The magnetization curve of the spin-1 Heisenberg comb

Each cell n ∈ ℤ has spins aₙ and bₙ of length 1 (ħ = 1), and

H = H₀ − h Sᶻ_total, with H₀ = Σₙ [aₙ·aₙ₊₁ + aₙ·bₙ].

Bound M, the ground state's Sᶻ per cell, for h ≥ 0.

Bounds on energies, M and h are rounded outwards (lower ones down, upper ones up). Widths come from the printed bounds.

Let e(h) be the ground-state energy per cell. At h = 3.5, the translates of

K = 0.5 a₁·a₂ + 0.5 a₂·a₃ + a₂·b₂ − 0.5 aᶻ₁ − 2.5 aᶻ₂ − 0.5 aᶻ₃ − 3.5 bᶻ₂

add up to H. The cluster also holds b₁, which this operator leaves free but the sectors count. The lowest sectors of K begin at −5.730 for total Sᶻ = 1 (45 states), −5.730 for 2 (30), −5.730 for 3 (15) and −5.623 for 4 (5). So e(3.5) ≥ −5.730.

Below, L ≤ e comes in the same way from clusters of up to seven spins, with optimized weights. These are separate certificates, which are not printed, and L(3.5) = −5.649 improves on the bound from K. A matrix-product state with ⟨H₀⟩ ≤ ε and magnetization m (both rounded safely) gives e ≤ U = ε − hm, rounded up. Reversing all spins shows that M ≥ 0 for h > 0. A ground state at h is a trial state at h′, so (h′ − h)M ≤ U(h) − L(h′), and the best h′ on each side gives the last column. A cluster certificate proves M = 2 for h > 5.237.

h | ε | m | U | L | proved M
0 | −2.6152 | 0 | −2.6152 | −2.69 | within ±0.31
0.5 | −2.523 | 0.3162 | −2.6811 | −2.768 | 0 to 0.67
1 | −2.2998 | 0.6205 | −2.9203 | −3.012 | 0.30 to 0.92
1.5 | −2.0222 | 0.8445 | −3.2889 | −3.376 | 0.55 to 1.10
2 | −1.7321 | 1.0118 | −3.7557 | −3.849 | 0.75 to 1.24
2.5 | −1.4141 | 1.1534 | −4.2976 | −4.379 | 0.92 to 1.36
3 | −1.0461 | 1.2872 | −4.9077 | −4.988 | 1.05 to 1.49
3.5 | −0.6066 | 1.4224 | −5.585 | −5.649 | 1.20 to 1.61
4 | −0.0909 | 1.56 | −6.3309 | −6.391 | 1.36 to 1.72
4.5 | 0.4737 | 1.6929 | −7.1443 | −7.187 | 1.50 to 1.84
5 | 1.1623 | 1.8375 | −8.0252 | −8.06 | 1.67 to 1.95
5.5 | 2 | 2 | −9 | −9 | 2

The trial magnetization rises at every step of this grid until it saturates.

At h = 2.5, the rows 1.5 and 3.5 give (−3.376 + 4.2976)/1 ≤ M ≤ (−4.2976 + 5.649)/1. That interval depends on the cluster (a run of sites in the order a₁, b₁, a₂, …) as follows. The row a₁…a₃ beats the −5.730 of K on the same cluster, because K has simple weights in place of the optimal ones.

best of up to three clusters of each length, by the sum of both L | L(1.5) | L(3.5) | M(2.5) | width, as a part of saturation | time
a₁b₁a₂ | −3.857 | −5.898 | 0.44 to 1.61 | 59% | 0.05 s
a₁…b₂ | −3.75 | −5.869 | 0.54 to 1.58 | 52% | 0.06 s
a₁…a₃ | −3.439 | −5.718 | 0.85 to 1.43 | 29% | 0.2 s
a₁…b₃ | −3.417 | −5.714 | 0.88 to 1.42 | 27% | 0.4 s
first table (up to 7 spins) | −3.376 | −5.649 | 0.92 to 1.36 | 22% | 0.8 s

The rounded table can't prove an exactly flat plateau, but it limits how wide one can be. A state of magnetization M has ⟨H₀⟩ ≥ L + hM for every row of the first table. To be a ground state it must lie at or below every trial energy, which is possible only between the fields listed here for chosen values of M.

M | ⟨H₀⟩ ≥ | lowest h | highest h
0 | −2.69 | 0 | (−2.523 + 2.69)/0.3162 ≤ 0.53
1 | −1.849 | (−1.849 + 2.2998)/(1 − 0.6205) ≥ 1.18 | (−1.0461 + 1.849)/(1.2872 − 1) ≤ 2.80